Certifying the spin gap of a seven-site cluster with 14 bonds in the attractive Hubbard model

The seven sites have one orbital each, and the 14 bonds are 1–2–…–7, 1–7, 2–4, 2–5, 2–6, 3–7, 4–6, 4–7 and 5–7. The Hamiltonian is H = −t Σ hᵢⱼ + U Σ nᵢ↑nᵢ↓, where hᵢⱼ = Σσ (c†ᵢσ cⱼσ + h.c.) hops along a bond. Here t = 1 and U = −4, so energies are in units of t.

For seven electrons in this finite lattice model, E(S) is the lowest energy with total spin S. Which spin lies lowest, and by how much?

Bounds are rounded outwards (lower ones down, upper ones up, after a tiny safety margin that can shift even round values). Gaps and percentages come from the rounded numbers.

The one-electron levels are −4.22822, −0.51745, −0.25374, 0, 1, 1.37027 and 2.62914, so seven free electrons leave an open shell, with one in the orbital at 0. That level is spanned by |2⟩ − |7⟩.

S | multiplets | free electrons | E(S) ≤ (numerical eigenvector)
1/2 | 784 | −10.00 | −18.713
3/2 | 392 | −8.75 | −15.424
5/2 | 48 | −6.86 | −10.492
7/2 | 1 | 0.00 | 0.001

The trial states suggest Δ = E(3/2) − E(1/2) ≈ 3.289, but a positive lower bound on Δ needs a lower bound on E(3/2) above −18.713. We minimize ⟨H⟩ over moments for which ⟨A†B⟩ is a positive semidefinite matrix, and verify the dual solution in interval arithmetic. The sector enters as ⟨A†Z⟩ = 0 for Z = Σnᵢ − 7 and the total Sᶻ − S and S⁺, which annihilate a multiplet's top state. Moments are averaged over the four permutations of the sites that preserve H. Rung 0 draws A and B from 1, cᵢσ, nᵢ, nᵢ↑nᵢ↓, cᵢ↑cᵢ↓ and the spins Sᵢ, and each later rung adds a family, all together with adjoints, spin-rotated images and i ↔ j.

rung | added | moments | seconds | E(1/2) ≥ | E(3/2) ≥ | Δ ≥ | Δ ≤
0 | – | 165 and 165 | 0.1 | −21.999 | −16.746 | 1.967 | 6.575
1 | nᵢ↓cᵢ↑ on the 7 sites | 233 and 233 | 0.2 | −19.674 | −15.868 | 2.845 | 4.250
2 | c†ⱼ↓cᵢ↑cᵢ↓ on the 14 bonds | 633 and 633 | 0.7 | −19.490 | −15.746 | 2.967 | 4.066
3 | nᵢcⱼ↑ on the 14 bonds | 1151 and 1151 | 2.5 | −19.060 | −15.530 | 3.183 | 3.636
4 | c†c and cc on all 21 pairs (the D, Q and G conditions) | 1599 and 1599 | 7.5 | −18.836 | −15.447 | 3.266 | 3.412
5 | c†ₖ↓cᵢ↑cᵢ↓ on the 7 pairs i, k two bonds apart | 1915 and 1915 | 11 | −18.800 | −15.442 | 3.271 | 3.376
6 | nᵢcₖ↑ on the 7 pairs i, k two bonds apart | 2065 and 2065 | 15 | −18.788 | −15.438 | 3.275 | 3.364
7 | Sᶻᵢcⱼ↑ + S⁻ᵢcⱼ↓ on the 14 bonds | 3003 and 3003 | 32 | −18.764 | −15.432 | 3.281 | 3.340

Rung 0 is the first to prove Δ > 0, and the last bracket is 1.8% as wide as the expected gap. For the other spins, rung 0 without the condition on S⁺ gives E(S) ≥ −10.858 for all S ≥ 5/2. So the ground state is a doublet, and these bounds put every other spin at least 3.281 higher. Here the sectors are small enough for verified Cholesky factorizations of H − E. With the numerical eigenvectors they give −18.7137 ≤ E(1/2) ≤ −18.7136 and −15.4246 ≤ E(3/2) ≤ −15.4245, so 3.2890 ≤ Δ ≤ 3.2892. The differences of each rung's two lower bounds, 3.806, 3.744, 3.530, 3.389, 3.358, 3.350 and 3.332 from rung 1 on, are only estimates. At rung 6, a rotation-invariant mixture with only ⟨S²⟩ ≥ 15/4 has 976 moments and gives E(3/2) ≥ −17.668, a loss of 2.230. Keeping Sᶻ = 3/2 but dropping the condition on S⁺ gives −15.439, a loss of 0.001.

Some uncertified moments at rung 7, beside the symmetry-averaged trial states', are:

moment | S = 1/2, optimum | S = 1/2, trial | S = 3/2, optimum | S = 3/2, trial
⟨Sᶻ₁⟩ | 0.029 | 0.024 | 0.188 | 0.187
⟨Sᶻ₂⟩ | 0.161 | 0.207 | 0.243 | 0.243
⟨Sᶻ₃⟩ | 0.046 | 0.012 | 0.233 | 0.235
⟨Sᶻ₄⟩ | 0.031 | 0.019 | 0.097 | 0.095
⟨Sᶻ₅⟩ | 0.036 | 0.015 | 0.248 | 0.249
⟨h₁₂⟩ | 0.656 | 0.646 | 0.776 | 0.776
⟨h₂₃⟩ | 0.524 | 0.515 | 0.635 | 0.636
⟨h₂₄⟩ | 0.585 | 0.587 | 0.575 | 0.578
⟨h₂₅⟩ | 0.517 | 0.544 | 0.433 | 0.433
⟨h₃₄⟩ | 0.741 | 0.687 | 0.709 | 0.709
⟨h₄₅⟩ | 0.664 | 0.706 | 0.642 | 0.643
⟨h₅₆⟩ | 1.050 | 1.123 | 0.518 | 0.516
electrons per orbital at −0.51745 | 1.763 | 1.852 | 1.906 | 1.911
electrons per orbital at −0.25374 | 1.725 | 1.842 | 1.015 | 1.011
electrons per orbital at 0.00000 | 1.137 | 1.000 | 1.000 | 1.000
electrons per orbital at 1.00000 | 0.166 | 0.121 | 0.994 | 1.000
electrons per orbital at 1.37027 | 0.152 | 0.147 | 0.070 | 0.064

For other values of U the first rungs give these lower bounds on Δ.

U | E(1/2) ≤ | E(3/2) ≤ | difference | rung 1 | rung 2 | rung 3 | rung 4 | rung 5 | rung 6
−8 | −29.221 | −22.876 | 6.345 | 5.680 | 5.848 | 6.151 | 6.280 | 6.296 | 6.309
−2 | −14.045 | −11.928 | 2.117 | 1.898 | 1.966 | 2.072 | 2.110 | 2.112 | 2.113
1 | −8.303 | −7.341 | 0.962 | 0.796 | 0.833 | 0.900 | 0.957 | 0.958 | 0.959
2 | −6.879 | −6.127 | 0.752 | 0.241 | 0.296 | 0.448 | 0.726 | 0.730 | 0.732
4 | −4.831 | −4.366 | 0.465 | −0.623 | −0.527 | −0.234 | 0.317 | 0.325 | 0.327
8 | −2.940 | −2.638 | 0.302 | −0.926 | −0.837 | −0.427 | 0.104 | 0.110 | 0.114
16 | −1.657 | −1.447 | 0.210 | −0.617 | −0.566 | −0.232 | 0.116 | 0.120 | 0.125